Finite-size gap criteria for a qutrit chain with a matrix-product ground state

On an infinite chain with the states |0⟩, |1⟩, |2⟩, Ω has amplitudes ⋯A(s₁)A(s₂)⋯, where
A(0) = [[1,−1], [−1,−1]]
A(1) = [[1,1], [2,−1]]
A(2) = [[1,2], [−1,1]]
In H = Σhᵢ, each h projects 2 adjacent sites on the kernel of their density matrix in Ω. Bound the bulk gap Δ.

All bounds are rounded outwards (lower ones down, upper ones up). The percentage width comes from the printed bounds, as does the percentage after “at least”, which is rounded down.

The entries of A(s₁)A(s₂) give the 2-site states that occur in Ω:
(1,1): 2|00⟩ − |01⟩ + 2|02⟩ + 3|11⟩ − |20⟩ + 5|21⟩ − |22⟩
(1,2): 2|01⟩ + |02⟩ − 2|10⟩ + 3|12⟩ − 3|20⟩ − |21⟩ + 4|22⟩
(2,1): −3|01⟩ + 3|10⟩ + 3|12⟩ − 2|20⟩ + |21⟩ − 2|22⟩
(2,2): 2|00⟩ − 3|02⟩ − |10⟩ + 3|11⟩ + 3|12⟩ − 2|21⟩ − |22⟩
They span 4 of 9 dimensions. Products of length 2 span all 2×2 matrices and 3 sites have exactly 4 zero-energy states. So on any longer stretch those differ only by their end indices, and Ω is the infinite chain's only one. The range of h is the orthogonal complement, spanned by these vectors:
|00⟩ − |01⟩ − |10⟩ − |11⟩
2|00⟩ + |01⟩ + |10⟩ − |11⟩
3|02⟩ − 2|10⟩ − |20⟩ − 2|21⟩ − 3|22⟩
2|00⟩ − 2|01⟩ + 3|02⟩ + 2|10⟩ + 2|11⟩ − |12⟩ + |20⟩ − 3|21⟩ + 2|22⟩
3|02⟩ − |11⟩ + 5|12⟩ + 7|20⟩ + |21⟩ + |22⟩

H² is H plus anticommutators, and only those of overlapping terms can be negative. Projectors obey {h₁,h₂} ≥ −c(h₁ + h₂), where c² is the largest eigenvalue x < 1 of h₁h₂. Its distinct blocks with such an x above 0:
On the 27 states connected to |000⟩ h₁ and h₂ have ranks 15 and 15; x = 0.496
So c ≤ 0.705: H² ≥ (1 − 2c)H has coefficient −0.41 and fails.

Finite-size criteria. Let εₘ be the least nonzero level of m consecutive terms. Here ε₅ ≥ 0.2733, so for weights wⱼ the translates of (Σwⱼhⱼ)² sum to at least ε₅(Σwⱼ)²H/5, by Cauchy–Schwarz. That sum counts the products of terms n apart with weight qₙ = Σwⱼwⱼ₊ₙ. Compared with q₁H², it lacks only products of commuting terms, which are ≥ 0, and h² = h bounds its excess.
Knabe's flat weights: w = (1, 1, 1, 1, 1), q = (5, 4, 3, 2, 1), so 4H² + H ≥ (5²/5)·0.2733H, and Δ ≥ 0.0916.
Gosset and Mozgunov's j(m + 1 − j): w = (5, 8, 9, 8, 5), q = (259, 224, 154, 80, 25), so 224H² + 35H ≥ (35²/5)·0.2733H, and Δ ≥ 0.142.

The transfer map E(X) = ΣA(s)XA(s)ᵀ is [[3,2,2,6], [0,−1,1,2], [0,1,−1,2], [6,−2,−2,3]] on X₁₁,X₁₂,X₂₁,X₂₂. From (x + 2)(x − 9)(x² + 3x + 8) = 0 its top eigenvalue is λ = 9, with left eigenvector L = diag(1, 1) and right R = [[31,6], [6,27]]. The next in modulus is 2.83e^(±0.68πi), so the correlation length is 0.864.

One site has density matrix [[116,−37,−13], [−37,197,32], [−13,32,209]]/522. A single mode Σₓe^(ikx)(Oₓ − ⟨O⟩)Ω is orthogonal to Ω, so Δ is at most its energy f/S, where f and S are the Fourier sums over all x of ⟨O₀†HOₓ⟩ and of the connected Cₓ = ⟨O₀†Oₓ⟩. Cₓ and S come from unrounded values:
O | ⟨O⟩ | C₀, C₁, C₂ | f | k | S | Δ ≤
|0⟩⟨0| | 2/9 | 14/81, 0, 0 | 0.291 + 0.0134 cos k | π | 14/81 | 1.61
|0⟩⟨1| | −37/522 | 0.372, −0.0810, 0.0191 | 0.498 − 0.0728 cos k | π | 0.582 | 0.981
|0⟩⟨2| | −13/522 | 0.400, −0.0323, −0.0292 | 0.516 − 0.0350 cos k | 2π/3 | 0.489 | 1.10
|1⟩⟨0| | −37/522 | 0.217, −0.0810, 0.0191 | 0.19259 − 0.053692 cos k | π | 435143/1019466 | 0.577
|1⟩⟨1| | 197/522 | 0.235, −0.0313, 0.0100 | 0.286 − 0.00576 cos k | π | 0.316 | 0.924
|1⟩⟨2| | 16/261 | 0.397, −0.0204, −0.0151 | 0.390 − 0.0240 cos k | 2π/3 | 0.449 | 0.896
|2⟩⟨0| | −13/522 | 0.222, −0.0323, −0.0292 | 0.2187 − 0.03934 cos k | 2π/3 | 0.3111 | 0.767
|2⟩⟨1| | 16/261 | 0.374, −0.0204, −0.0151 | 0.390 + 0.0181 cos k | 2π/3 | 0.426 | 0.895
|2⟩⟨2| | 209/522 | 0.240, −0.0347, 0.00738 | 0.322 − 0.0645 cos k | π | 0.320 | 1.21
Optimizing a plane wave of one tensor B that replaces the A's on 1, 2, 3, 4, 5 sites (8, 24, 72, 216, 648 parameters, 3 s) gives Δ ≤ 0.277, 0.2633, 0.2624, 0.2623, 0.2623 at k = 17π/24.

The lower bounds from each length follow. A semidefinite program also finds a γ for which H² − γH splits into positive m-term pieces and positive distant products, so Δ ≥ γ.
m | largest matrix | εₘ ≥ | Knabe | Gosset–Mozgunov | unknowns in the program | γ | seconds
2 | 27 | 0.2959 | none | none | 15 | fails (≈ −0.097) | 0.01
3 | 81 | 0.2791 | none | none | 276 | 0.231 | 0.1
4 | 243 | 0.2714 | 0.0285 | 0.085 | 3003 | 0.2594 | 8
5 | 729 | 0.2733 | 0.0916 | 0.142 | – | not run | 0.4

So 0.2594 ≤ Δ ≤ 0.2623, a width of 1.1% of the upper bound. The level ε₅ exceeds Δ by at least 4.1%.

Multiplying A(1) by t and rebuilding h gives these brackets, from γ on 3 terms and B on 4 sites:
t | correlation length | Δ
1/3 | 1.27 | 0.0552 to 0.0727
1/2 | 1.27 | 0.116 to 0.143
1 | 0.864 | 0.231 to 0.263
2 | 2.30 | 0 to 0.0386
3 | 4.82 | 0 to 0.00437